How much charge puts NeH¹⁰⁺'s 1sσ level at −50?

An electron in ℝ³ has H = −½Δ − λ(10/r_A + 1/r_B) in atomic units, with A and B fixed 0.2 apart. 1sσ is the lowest level with axial angular momentum 0. We enclose the coupling λ at which its energy is −50.

Bounds are rounded outwards (lower ones down, upper ones up), and the denominator ⟨P·WP⟩ is rounded down. Gaps come from the printed bounds.

Put ξ = (r_A+r_B)/0.2, η = (r_B−r_A)/0.2 and ψ = e^(−ξ)P(ξ,η). Times 2r_Ar_B, the equation becomes LP = λWP, with W = 2.2ξ + 1.8η ≥ 0.4 and
LP = −(ξ²−1)(P_ξξ − 2P_ξ) − 2ξ(P_ξ − P) − (1−η²)(P_ηη − P) + 2ηP_η.
L is symmetric for the weight e^(−2ξ), under which ξ and η are independent, with ⟨ξ⟩ = 3/2, ⟨ξ²⟩ = 5/2, ⟨η²⟩ = 1/3, ⟨η⁴⟩ = 1/5, ⟨η⁶⟩ = 1/7, ⟨η⁸⟩ = 1/9 and ⟨η¹⁰⟩ = 1/11.

λ is the lowest eigenvalue of this problem, and Temple's bound needs a floor ρ under the second. The values of 1/λ are the eigenvalues of the attraction relative to −½Δ + 50. For one charge Z they are (1/10)Z times 1 (once), 1/2, 1/3, …, from hydrogen's levels at m = 0. By Weyl's inequality, the sum's second is at most A's second plus B's first. So 1/λ₂ ≤ (1)(1/2) + (1/10)(1), and ρ = 5/3 will do. Adding the two top ones already gives λ ≥ 10/11.

L acts as
L(1) = 1 + 2ξ − η²,
L(η) = 3η + 2ξη − η³,
L(η²) = −2 + 7η² + 2ξη² − η⁴,
L(η³) = −6η + 13η³ + 2ξη³ − η⁵,
so P = 7 + 6η + 3η² + η³ has LP = 1 + 14ξ + 12η + 12ξη + 14η² + 6ξη² + 7η³ + 2ξη³ − 3η⁴ − η⁵ and WP = 15.4ξ + 12.6η + 13.2ξη + 10.8η² + 6.6ξη² + 5.4η³ + 2.2ξη³ + 1.8η⁴.
Then ⟨P·LP⟩/⟨P·WP⟩ ≈ 316.4413/331.7742, the mean, is between 0.95378 and 0.95379, so λ ≤ 0.95379. The residual f = LP − 0.95WP is
1 − 0.63ξ + 0.03η − 0.54ξη + 3.74η² − 0.27ξη² + 1.87η³ − 0.09ξη³ − 4.71η⁴ − η⁵.
Averaged over η, f² is about 2.028 − 2.154ξ + 0.6427ξ², and its exact coefficients give ⟨f²⟩ ≤ 0.404. The variance is at most ⟨f²/W⟩/⟨P·WP⟩, and W ≥ 0.4 puts that under 0.404/(0.4×331.7742) ≤ 0.00305. Temple's bound, mean − variance/(ρ − mean), is λ ≥ 0.95378 − 0.00305/(5/3 − 0.95379) ≥ 0.9495.

Goerisch's device recovers what W ≥ 0.4 wastes: for any polynomial w, ⟨f²/W⟩ ≤ 2⟨fw⟩ − ⟨Ww²⟩ + ⟨(f−Ww)²⟩/0.4. From 1.01 at w = 0, the best w of degrees (0,1) in ξ and η gives 0.932 (λ ≥ 0.94983), (1,2) gives 0.518 (λ ≥ 0.95158), (1,4) gives 0.249 (λ ≥ 0.95272), (2,6) gives 0.180 (λ ≥ 0.95301) and (4,8) gives 0.162 (λ ≥ 0.95309).

At w = 0, dropping any term but the 7 from 7 + 6η + 3η² + η³ leaves only λ ≤ 1.09 without 6η, [0.497, 0.974] without 3η² and [0.907, 0.956] without η³.

Lehmann's method maximizes Temple's bound over all P of given degrees in ξ and η, still with ρ = 5/3. The small w has the same degrees as P, and the large w, which the gap refers to, one more in ξ and two more in η. Each row raises whichever degree turns out to help more.
degrees | λ ≥ (small w) | λ ≥ (large w) | λ ≤ | gap/λ | time
(0,0) | none | 0.723 | 1.112 | 41% | 2 ms
(0,1) | 0.773 | 0.927 | 0.971 | 4.6% | 3 ms
(0,2) | 0.9355 | 0.9499 | 0.9546 | 0.49% | 4 ms
(0,3) | 0.95095 | 0.95313 | 0.95370 | 0.060% | 6 ms
(1,3) | 0.95291 | 0.95337 | 0.95360 | 0.024% | 20 ms
(1,4) | 0.953401 | 0.953535 | 0.953580 | 0.0047% | 30 ms
(2,4) | 0.953538 | 0.953565 | 0.953576 | 0.0012% | 60 ms
(3,4) | 0.9535577 | 0.9535699 | 0.9535754 | 0.00058% | 0.1 s
(3,5) | 0.9535707 | 0.9535738 | 0.9535751 | 0.00014% | 0.1 s

By scaling, charges 10 and 1 at the distance 0.2λ have the energy (−50)/λ². By the virial theorem, distance times energy falls as they part, so NeH¹⁰⁺ at 0.2 has 1sσ below (−50)/0.953576 ≤ −52.43.